Weighted cluster bounds for the Hubbard model on the body-centred cubic lattice at n = 7/8

Spin-½ electrons move on an infinite three-dimensional lattice. The bond vectors, in the lattice basis, are (1,0,0), (0,1,0), (0,0,1), (1,1,1). Each site has eight bonds.

  H = −Σ_bonds t T_ij + Σ_sites U d_i,

with T_ij = Σ_σ (c†_iσ c_jσ + h.c.), n_i = n_i↑ + n_i↓ and d_i = n_i↑ n_i↓. Here t = 1 and U = 4. There are n = 7/8 electrons per site, and e is the ground-state energy per site. How well do clusters of 2 to 9 sites, and stars, bound e from below?

Bounds are rounded outwards (lower ones down, upper ones up), and levels are rounded down unless marked “about”. Unless stated otherwise, gaps and percentages come from the printed numbers.

Single bonds. Sharing each site's terms equally among its bonds writes H as a sum of two-site operators h.
  4 per cell: h = −T_12 + 0.5(d_1 + d_2). Its covalent and even ionic singlets form [[0, −2], [−2, 0.5]]. With N = 0 to 4 electrons the lowest levels are 0, −1, 0.25 − 0.25√65 ≥ −1.7656, −0.5 and 1.
A bond holds N = 7/4 on average, and the cheapest mixture has N = 1 and 2, with weights 1/4 and 3/4, so e ≥ 4 × [1/4 × (−1) + 3/4 × (−1.7656)] = −6.2968.

Stars. Give each site its own terms, with μ = 1.2, and half of each of its bonds. Its neighbours then enter through a single orbital 2, with hopping ½√(Σt²).
  Σt² = 8 × 1², so h = −√2 T_12 + 4 d_1 − 1.2 n_1, with lowest levels 0, −0.6 − 0.2√59 ≥ −2.1363, −3.2536, 0.2 − 0.6√11 ≥ −1.7900 and 1.6 for N = 0 to 4.
So e ≥ −3.2536 + 1.2 × 0.875 = −2.2036.

Upper bounds come from trial states. Uncorrelated sites, filled at random so as to minimize just the on-site terms, have energy 0. A Hartree–Fock state in a doubled cell (local spins up to 0.27, a net spin of 0.06 per site, densities that differ by up to 0.20 on equivalent sites) gives e ≤ −1.3314. Separate rods holding 7/12 of the bonds, in matrix-product states of bond dimension 50, give e ≤ −0.9629. A gap is the distance from a lower bound to −1.3314, relative to the energy 1.3314 gained over the uncorrelated sites.

Anderson's clusters. Averaging a ground state over the lattice's symmetries keeps its energy and gives equivalent terms equal means. So if a cluster operator h has the same total coefficient, for each type of term, as one cell of H − μ Σ n_i, then e − 0.875μ = ⟨h⟩, which is at least the lowest level λ of h over all sectors of particle number and Sᶻ. Each bound has its own best μ, and a cluster's means refer to a mixture of the lowest states of h with the right density. The table gives the lower bound on e when each total is shared equally, and when the shares are optimized. Sites are named by position, so 100 is the site at (1,0,0).
row | sites | shape | bonds | largest sector | equal weights | optimized | gap | seconds
(a) | 000 001 011 | path | 2 | 9 | −5.0003 | −4.9292 | 270% | <0.1
(b) | 000 001 011 111 | 4-ring | 4 | 36 | −3.4520 | −3.4520 | 159% | <0.1
(c) | 000 001 010 111 | star | 3 | 36 | −4.0811 | −3.9191 | 194% | 0.1
(d) | 000 001 010 011 111 | three 4-rings | 6 | 100 | −2.8122 | −2.7675 | 108% | 0.1
(e) | 000 001 011 101 112 | star | 4 | 100 | −3.5627 | −3.3203 | 149% | 0.2
(f) | 000 001 011 101 111 112 | six 4-rings | 8 | 400 | −2.4533 | −2.3506 | 77% | 0.5
(g) | 000 011 101 110 111 222 | star | 5 | 400 | −3.2040 | −2.9145 | 119% | 0.4
(h) | 000 001 010 011 101 111 112 | eight 4-rings | 10 | 1225 | −2.6069 | −2.3493 | 76% | 2
(i) | 000 011 101 111 121 211 222 | star | 6 | 1225 | −2.9453 | −2.6170 | 97% | 2
(j) | 000 001 010 011 100 101 110 111 | twelve 4-rings | 13 | 4900 | −2.6997 | −2.5555 | 92% | 4
(k) | 000 011 101 110 111 112 121 211 | star | 7 | 4900 | −2.7401 | −2.3873 | 79% | 5
(l) | 000 011 101 110 111 112 121 211 222 | star | 8 | 15876 | −2.5739 | −2.2033 | 65% | 54
With equal weights (e), (g), (h), (i), (j), (k) and (l) each lose to some smaller cluster. Optimized, (f) with 6 sites beats every equal-weight row. At equal size, optimized (k) beats (j) despite having fewer bonds.

Number the sites as listed, from 1. Row (a) has bonds 12 23. Its optimized weights, at μ = 0.88, round to
  h = −4(T_12 + T_23)/2 + 0.45(d_1 + d_3)/2 + 3.55 d_2 − 0.12(n_1 + n_3)/2 − 0.76 n_2.
With 0, 1, 2, … electrons the lowest levels are about 0.00, −3.26, −5.701, −5.698, −5.58, −2.36, 2.24. The proved minimum gives e ≥ −5.7010 + 0.88 × 0.875 = −4.9310. A separate certificate, not shown, has less rounded coefficients, and its own minimum over all particle numbers gives −4.9292.

Row (d) has bonds 12 13 15 24 34 45. Its optimized weights, at μ = 0.83, round to
  h = −4(T_12 + T_13 + T_15 + T_24 + T_34 + T_45)/6 + 3.4(d_1 + d_4)/2 + 0.6(d_2 + d_3 + d_5)/3 − 0.73(n_1 + n_4)/2 − 0.1(n_2 + n_3 + n_5)/3.
The levels are about 0.00, −1.84, −3.491, −3.493, −3.494, −3.493, −3.35, −3.21, −2.38, −0.15, 2.34. The proved minimum gives e ≥ −3.4941 + 0.83 × 0.875 ≥ −2.7679. A separate certificate with less rounded coefficients gives −2.7675.

Row (f) has bonds 12 15 23 24 26 35 45 56. Its optimized weights, at μ = 0.83, round to
  h = −4(T_12 + T_15 + T_23 + T_24 + T_26 + T_35 + T_45 + T_56)/8 + 4(d_2 + d_5)/2 − 0.83(n_2 + n_5)/2.
The levels are about 0.00, −1.64, −3.076, −3.077, −3.077, −3.077, −3.077, −3.077, −3.077, −3.077, −2.19, −0.07, 2.34. The proved minimum gives e ≥ −3.0769 + 0.83 × 0.875 ≥ −2.3507. Keeping more decimals of the minimum gives −2.3506.

Row (h) has bonds 12 13 16 24 25 27 34 46 56 67. In its certificate, at μ = 0.83, h is the sum over rows of the coefficient times the average of the operators.
operators | equal share | mean at equal shares (uncertified) | optimized coefficient, rounded
T_ij, total −4:
  T_12, T_16, T_24, T_46 | 2/5 | 0.50 | −2
  T_13, T_34 | 1/5 | 1.18 | −0.03
  T_25, T_27, T_56, T_67 | 2/5 | 0.83 | −1.97
d_i, total 4:
  d_1, d_4 | 2/7 | 0.06 | 0.18
  d_2, d_6 | 2/7 | 0.14 | 3.64
  d_3 | 1/7 | 0.17 | 0.03
  d_5, d_7 | 2/7 | 0.13 | 0.15
n_i, total −0.83:
  n_1, n_4 | 2/7 | 0.60 | −0.03
  n_2, n_6 | 2/7 | 1.00 | −0.77
  n_3 | 1/7 | 0.93 | 0
  n_5, n_7 | 2/7 | 1.00 | −0.03
The levels are about 0.00, −1.62, −3.045, −3.063, −3.075, −3.076, −3.076, −3.075, −3.040, −2.99, −2.92, −2.85, −2.02, 0.03, 2.34. The proved minimum gives e ≥ −3.0765 + 0.83 × 0.875 ≥ −2.3503. A separate certificate with less rounded coefficients gives −2.3493. Equal weights let ⟨T_13⟩ exceed ⟨T_12⟩ by 0.68, and the optimum brings both to about 0.68.

Reweighting (h) gains 0.2576, or 20% of its gap at equal weights. By the unrounded bounds of separate runs, reweighting only T_ij gives 70% of that gain, only d_i gives 5% and only n_i gives 4%. Reweighting all but T_ij gives 7%, all but d_i gives 74% and all but n_i gives 72%.

The gap 1.0179 of (h) splits among the terms of H by the difference of their uncertified means:
term | coefficient per site | mean in the bound | in the best trial state | part of the gap
T_ij | −4 | 0.6794 | 0.4780 | 0.806
d_i | 4 | 0.0921 | 0.1451 | 0.212

Result: −2.2033 ≤ e ≤ −1.3314, a gap of 65%. The lower bound comes from row (l), by a separate certificate that is not shown.